Anisotropic chiral Rabi model with a Kerr term: which of two sectors lies lower

A doublet (σz = ±1, σ₊ = σ₋† = |↑⟩⟨↓|) couples to untruncated oscillators a and b. In units of a's quantum,
H = a†a + 1.5b†b + σz + 0.2a†²a² + 1.5(aσ₊ + a†σ₋) + 0.8(b†σ₊ + bσ₋).
E₁ is the lowest energy among the states that H connects to |0,0,↓⟩ (no quanta in a, none in b), and E₂ the same for |0,1,↓⟩. Enclose E₂ − E₁.

Bounds are rounded outwards (lower ones down, upper ones up), and pivots are rounded down. Gaps come from the printed numbers.

First sector. aσ₊ annihilates |0,0,↓⟩, and b†σ₊ and a†σ₋ alternately generate |0,0,↓⟩, |0,1,↑⟩, |1,1,↓⟩, |1,2,↑⟩, |2,2,↓⟩, …. In this chain d(n) = ⟨n|H|n⟩ and β(n) = ⟨n−1|H|n⟩², counting sites from 0.
|j,j,↓⟩: d(2j) = j + 1.5j − 1 + 0.2j(j−1) = 0.2j² + 2.3j − 1, β(2j) = 2.25j.
|j,j+1,↑⟩: d(2j+1) = j + 1.5(j+1) + 1 + 0.2j(j−1) = 0.2j² + 2.3j + 2.5, β(2j+1) = 0.64(j+1).
Thus d = −1, 2.5, 1.5, 5, 4.4, 7.9, 7.7, 11.2, … and β = 0, 0.64, 2.25, 1.28, 4.5, 1.92, 6.75, 2.56, ….

Second sector. aσ₊ annihilates |0,1,↓⟩, and b†σ₊ and a†σ₋ alternately generate |0,1,↓⟩, |0,2,↑⟩, |1,2,↓⟩, |1,3,↑⟩, |2,3,↓⟩, ….
|j,j+1,↓⟩: d(2j) = j + 1.5(j+1) − 1 + 0.2j(j−1) = 0.2j² + 2.3j + 0.5, β(2j) = 2.25j.
|j,j+2,↑⟩: d(2j+1) = j + 1.5(j+2) + 1 + 0.2j(j−1) = 0.2j² + 2.3j + 4, β(2j+1) = 0.64(j+2).
Thus d = 0.5, 4, 3, 6.5, 5.9, 9.4, 9.2, 12.7, … and β = 0, 1.28, 2.25, 1.92, 4.5, 2.56, 6.75, 3.2, ….

In the first sector, ψ = (50, −14, 8, −2) has Σψ² = 2764 and Σdψ² = −2500 + 490 + 96 + 20 = −1894, and the links subtract 2(700√0.64 + 112√2.25 + 16√1.28) ≥ 1492.2, so ⟨H⟩ ≤ (−1894 − 1492.2)/2764 ≤ −1.225. For any weight q > 0, a link can lower the energy by at most qψ(n)² + (β/q)ψ(n−1)², by a completed square. So H ≥ diag R, with R(n) = d(n) − q(n) − β(n+1)/q(n+1) and q(0) = 0. In the second sector, q(2j) = 2.5j and q(2j+1) = 1.6(j+2) give
R(2j) = 0.2j² + 2.3j + 0.5 − 2.5j − 0.4 = 0.2j² − 0.2j + 0.1,
R(2j+1) = 0.2j² + 2.3j + 4 − 1.6(j+2) − 0.9 = 0.2j² + 0.7j − 0.1.
Beyond site 3, R(n) ≥ R(4) = 0.5 ≥ x = 0.078, so there the pivots of H − x, eliminated inwards by p(n) = d(n) − x − β(n+1)/p(n+1), are at least q(n). From q(4) = 5, rounding down:
p(3): 6.422 − 4.5/5 → 5.522
p(2): 2.922 − 1.92/5.522 → 2.574
p(1): 3.922 − 2.25/2.574 → 3.047
p(0): 0.422 − 1.28/3.047 → 0.001
All are positive, so E₂ ≥ 0.078 > −1.225 ≥ E₁.

Conversely, for E₂, ψ = (20, −7, 4, −1) has Σψ² = 466 and Σdψ² = 200 + 196 + 48 + 6.5 = 450.5, and the links subtract 2(140√1.28 + 28√2.25 + 4√1.92) ≥ 411.86, so ⟨H⟩ ≤ (450.5 − 411.86)/466 ≤ 0.083. For E₁, q(2j) = 2.5j and q(2j+1) = 2.5(j+1) give
R(2j) = 0.2j² + 2.3j − 1 − 2.5j − 0.256 = 0.2j² − 0.2j − 1.256,
R(2j+1) = 0.2j² + 2.3j + 2.5 − 2.5(j+1) − 0.9 = 0.2j² − 0.2j − 0.9.
Beyond site 3, R(n) ≥ R(4) = −0.856 ≥ x = −1.228, and from q(4) = 5:
p(3): 6.228 − 4.5/5 → 5.328
p(2): 2.728 − 1.28/5.328 → 2.487
p(1): 3.728 − 2.25/2.487 → 2.823
p(0): 0.228 − 0.64/2.823 → 0.001
Hence 1.303 ≤ E₂ − E₁ ≤ 0.083 + 1.228 = 1.311.

With more digits, and the two gaps' sum relative to the splitting of about 1.31:
last site kept | E₁ | E₂ | both gaps/splitting | decided | time
1 | [−1.256, −1.174] | [0.076, 0.167] | 0.13 | yes | 6 ms
2 | [−1.2273, −1.2211] | [0.077, 0.092] | 0.016 | yes | 7 ms
3 | [−1.22680, −1.22589] | [0.0797, 0.0817] | 0.0022 | yes | 6 ms
4 | [−1.226724, −1.226680] | [0.07989, 0.08004] | 1.5e-4 | yes | 6 ms
5 | [−1.2267198, −1.2267156] | [0.079931, 0.079942] | 1.2e-5 | yes | 7 ms
So 1.306646 ≤ E₂ − E₁ ≤ 1.306662 from the last row, against 1.5 without the coupling. The last row's upper states have ⟨a†a⟩ ≈ 0.0278, ⟨b†b⟩ ≈ 0.101 and ⟨σz⟩ ≈ −0.853, against ⟨a†a⟩ ≈ 0.0424, ⟨b†b⟩ ≈ 1.16 and ⟨σz⟩ ≈ −0.763 (uncertified).

With the couplings scaled by λ:
λ | E₂ − E₁
0.25 | [1.48, 1.49]
0.5 | [1.45, 1.46]
0.75 | [1.39, 1.40]
1 | [1.30, 1.31]
1.25 | [1.20, 1.21]
1.5 | [1.09, 1.10]
2 | [0.945, 0.946]